Bound states of a waveguide link with two leads

· · · · A → ·
· · · · B · ·
· · C · D E F
· · G H I J ·
K L M · N · ·
· · ↓ · O · ·

A to O are unit squares. Each arrow continues its row or column to infinity. With hard walls, bound the eigenvalues λₙ of −∇² below the continuum.

Bounds are rounded outwards (lower ones down, upper ones up). Gaps and binding energies come from the printed numbers.

The leads are 1 wide, so the continuum's edge is π² = 9.869604. Hersch's method gives each shared border its own number p, and adds p∫ψ² over that border to the energy on one side and −p∫ψ² on the other, which changes nothing in total. Each piece then separates into intervals with these Robin coefficients at their ends (∞ at walls), and λ₁ is at least the lowest piece's level. The table gives each interval's two coefficients and its ground state, with rounded constants and coordinates measured within the piece, and adds up the exact levels, each rounded down.

piece | x ends: ground state | y ends: ground state | level ≥
A | (∞, 2.49): sin(2.38x) | (−1.5, ∞): sinh(1.29(1−y)) | 5.65 − 1.66 = 3.99
B | (∞, ∞): sin(πx) | (−2.4, 1.5): cosh(2.41(1−y) + 0.73) | 9.86 − 5.81 = 4.05
C | (∞, ∞): sin(πx) | (−2.5, ∞): sinh(2.46(1−y)) | 9.86 − 6.08 = 3.78
D | (∞, 0.3): sin(1.74x) | (−0.4, 2.4): sin(0.783(1−y) + 0.32) | 3.03 + 0.61 = 3.64
E | (−0.3, 2.5): sin(0.903(1−x) + 0.35) | (0.2, ∞): sin(1.69(1−y)) | 0.81 + 2.85 = 3.66
F | (−2.5, ∞): sinh(2.46(1−x)) | (∞, ∞): sin(πy) | −6.08 + 9.86 = 3.78
G | (∞, −0.7): sin(0.921x) | (1.4, 2.5): cos(1.68y − 0.70) | 0.84 + 2.80 = 3.64
H | (0.7, −2.4): cosh(2.42x + 0.30) | (∞, ∞): sin(πy) | −5.87 + 9.86 = 3.99
I | (2.4, 0.4): sin(1.35x + 0.51) | (2.4, 0.4): sin(1.35y + 0.51) | 1.81 + 1.81 = 3.62
J | (−0.4, ∞): sin(1.26(1−x)) | (∞, −0.2): sin(1.43y) | 1.59 + 2.05 = 3.64
K | (∞, −2.5): sinh(2.46x) | (∞, ∞): sin(πy) | −6.08 + 9.86 = 3.78
L | (2.5, −2.4): sinh(2.40x + 1.9) | (∞, ∞): sin(πy) | −5.76 + 9.86 = 4.10
M | (2.4, ∞): sin(2.36(1−x)) | (2.49, −1.4): sinh(1.34y + 0.60) | 5.58 − 1.81 = 3.77
N | (∞, ∞): sin(πx) | (2.5, −2.4): sinh(2.40y + 1.9) | 9.86 − 5.76 = 4.10
O | (∞, ∞): sin(πx) | (∞, −2.5): sinh(2.46y) | 9.86 − 6.08 = 3.78

The leads at A and M, with p = −2.49, have π² − 2.49² ≥ 3.66. So λ₁ ≥ 3.62.

Cutting off a lead 1.5 widths down with a Robin wall of coefficient κ leaves a tail that costs at least its threshold minus κ². So λₙ is at least the smaller of that and the cut region's n-th level, which finite elements bound by Lehmann–Goerisch. The same functions, with tails that decay at the rate κ, give upper bounds. Binding is the edge minus the upper bound.

n | κ | lower | upper | binding/edge | gap/binding
1 | 2.416 | 4.02929 | 4.02932 | 59.2% | 0.00051%
2 | 1.624 | 7.22902 | 7.22950 | 26.7% | 0.018%
3 | 1.344 | 8.06101 | 8.06133 | 18.3% | 0.018%
4 | 0.8682 | 9.11530 | 9.11560 | 7.64% | 0.040%
5 | 0.7529 | 9.30197 | 9.30244 | 5.75% | 0.083%

Neumann cuts at the arrows' tails leave level 6 at or above 10.11, so exactly five levels lie below the edge. The maps give the trial probabilities in percent (uncertified), with the sign of ψ, or ± where both signs matter.

n = 1, with under 1% in the leads:
 ·  ·  ·  · <1  ·  ·
 ·  ·  ·  ·  1  ·  ·
 ·  · <1  · 24 21  1
 ·  · <1  1 32 19  ·
<1 <1 <1  ·  1  ·  ·
 ·  ·  ·  · <1  ·  ·

n = 2, with 4% in the leads:
  ·   ·   ·   ·  <1   ·   ·
  ·   ·   ·   ·  <1   ·   ·
  ·   ·  +3   ·  −1  −1  <1
  ·   · +37  +9  +2  <1   ·
 <1  +7 +36   ·  <1   ·   ·
  ·   ·   ·   ·  <1   ·   ·

n = 3, with 1% in the leads:
  ·   ·   ·   ·  <1   ·   ·
  ·   ·   ·   ·  −2   ·   ·
  ·   ·  <1   ·  −6 −22  −3
  ·   ·  −1  +7 +37  ±3   ·
 <1  −2  −6   · +10   ·   ·
  ·   ·   ·   ·  <1   ·   ·

n = 4, with 23% in the leads:
  ·   ·   ·   · +38   ·   ·
  ·   ·   ·   · +22   ·   ·
  ·   ·  <1   ·  +6  −2  −1
  ·   ·  +1  +1  ±1  −3   ·
 <1  −1  −1   ·  <1   ·   ·
  ·   ·   ·   ·  <1   ·   ·

n = 5, with 16% in the leads:
  ·   ·   ·   ·  −2   ·   ·
  ·   ·   ·   ·  −1   ·   ·
  ·   ·  +7   ·  <1  +2  <1
  ·   · +29  +9  −2  <1   ·
 −1 −10 −20   ·  −1   ·   ·
  ·   ·   ·   ·  <1   ·   ·